Three proposed lower bounds for one electron and charges 3/4 and 1/4 at R = 1.5

In atomic units and in the continuum, h = −∇²/2 − 3/(4r₁) − 1/(4r₂), with the centres fixed 1.5 apart. E is its lowest level.
Test these claims.
(a) Each centre binds the electron by at most its own 1s energy, so E ≥ −9/32 − 1/32.
(b) By Teller's theorem the total energy, with the repulsion (3/16)/1.5, is at least that of the separated parts, so E ≥ −9/32 − (3/16)/1.5.
(c) The 1s orbital of the first centre is that atom's exact ground state, so perturbing it to first order gives E ≥ −9/32 − (1/4)·(1 − 2.125·e^(−2.25))/1.5.

Final and intermediate bounds are rounded outwards (lower ones down, upper ones up) unless marked otherwise, with their coefficients and those of P rounded in the safe direction. The gap comes from the printed bounds.

1. A bound that holds. Put ξ = (r₁ + r₂)/1.5, η = (r₂ − r₁)/1.5, x = (1 − η)/2 and ψ = (ξ + c)^σ·e^(βη − pξ)P(x), with σ = 1.5/(2p) − 1. Then hψ/ψ + 2p²/1.5² = (GP/P − f)/(2r₁r₂), where y = 1/(ξ + c),
f = σ[2pc + σ + 1 − 2(p(c² − 1) + cσ)y + (σ − 1)(c² − 1)y²] and GP = x(1 − x)(4(p² − β²)P + 4βP′ − P″) + (1 − 2x)((2β − 0.75)P − P′).
By Barta's inequality, P > 0 and GP ≥ P·max f prove that h is at least −2p²/R², with R the distance between the centres. P comes from the power series, and a polynomial is nonnegative on [0, 1] if its coefficients' running sums are.
At p = 0.693, σ = 1.5/1.386 − 1 ≈ 0.082251, and c = 0.96 gives f ≤ 0.1985 − 0.0040y + 0.0060y² ≤ 0.1985 for 0 < y ≤ 1/1.96.
With β = 0.4, P = 1 − 0.149x + 0.166x² + 0.031x³ has GP − 0.1985P = 0.0005 + 0.0027225x + 0.004984596x² + 0.37191024x³ − 0.32483446x⁴ − 0.039710876x⁵, with running sums 0.0005, 0.0032225, 0.008207096, 0.380117336, 0.055282876, 0.015572.
So E ≥ −2·0.693²/1.5² ≥ −0.4269.

2. A trial state. Take e^(−0.66ξ)Y with Y = 1 + 0.4η + 0.1η². The volume element is (ξ² − η²)dξ dη. So for charges Z₁ and Z₂ and a decay rate w in ξ, ⟨h⟩ = 2⟨w²(ξ² − 1) + (1 − η²)Y′²/Y² − R(Z₁ + Z₂)ξ − R(Z₁ − Z₂)η⟩/(R²⟨ξ² − η²⟩), with separate averages over ξ and η. The weight e^(−1.32ξ) on ξ > 1 gives ⟨ξ⟩ = 58/33 and ⟨ξ²⟩ = 3989/1089. Also
Y² = 1 + 0.8η + 0.36η² + 0.08η³ + 0.01η⁴ and (1 − η²)Y′² = 0.16 + 0.16η − 0.12η² − 0.16η³ − 0.04η⁴.
The weight Y² has mean 1.122 on |η| < 1, and gives ⟨η⟩ = 424/1683, ⟨η²⟩ = 4271/11781 and ⟨(1 − η²)Y′²/Y²⟩ = 56/561. So
⟨h⟩ ≈ 2(0.66²·2.663 + 0.099822 − 1.5·1.7576 − 0.75·0.25193)/(1.5²(3.6630 − 0.36253)), and ⟨h⟩ ≤ −0.4216.

3. The claims.
(a) comes to −0.3125, and is false: the trial state lies at least 0.1091 below it. Each 1s energy uses the whole kinetic energy, and h has it only once.
(b) comes to −0.4063 (rounded down), and is false: the trial state lies at least 0.0153 below it. Teller's theorem is about the Thomas–Fermi functional, not the Schrödinger equation.
(c) comes to −0.4106 (rounded down), and is false: the trial state lies at least 0.011 below it. E is concave in the second charge, so its tangent is an upper bound.

Result: −0.4269 ≤ E ≤ −0.4216. The gap is 1.3% of the trial state's total binding, 0.4216.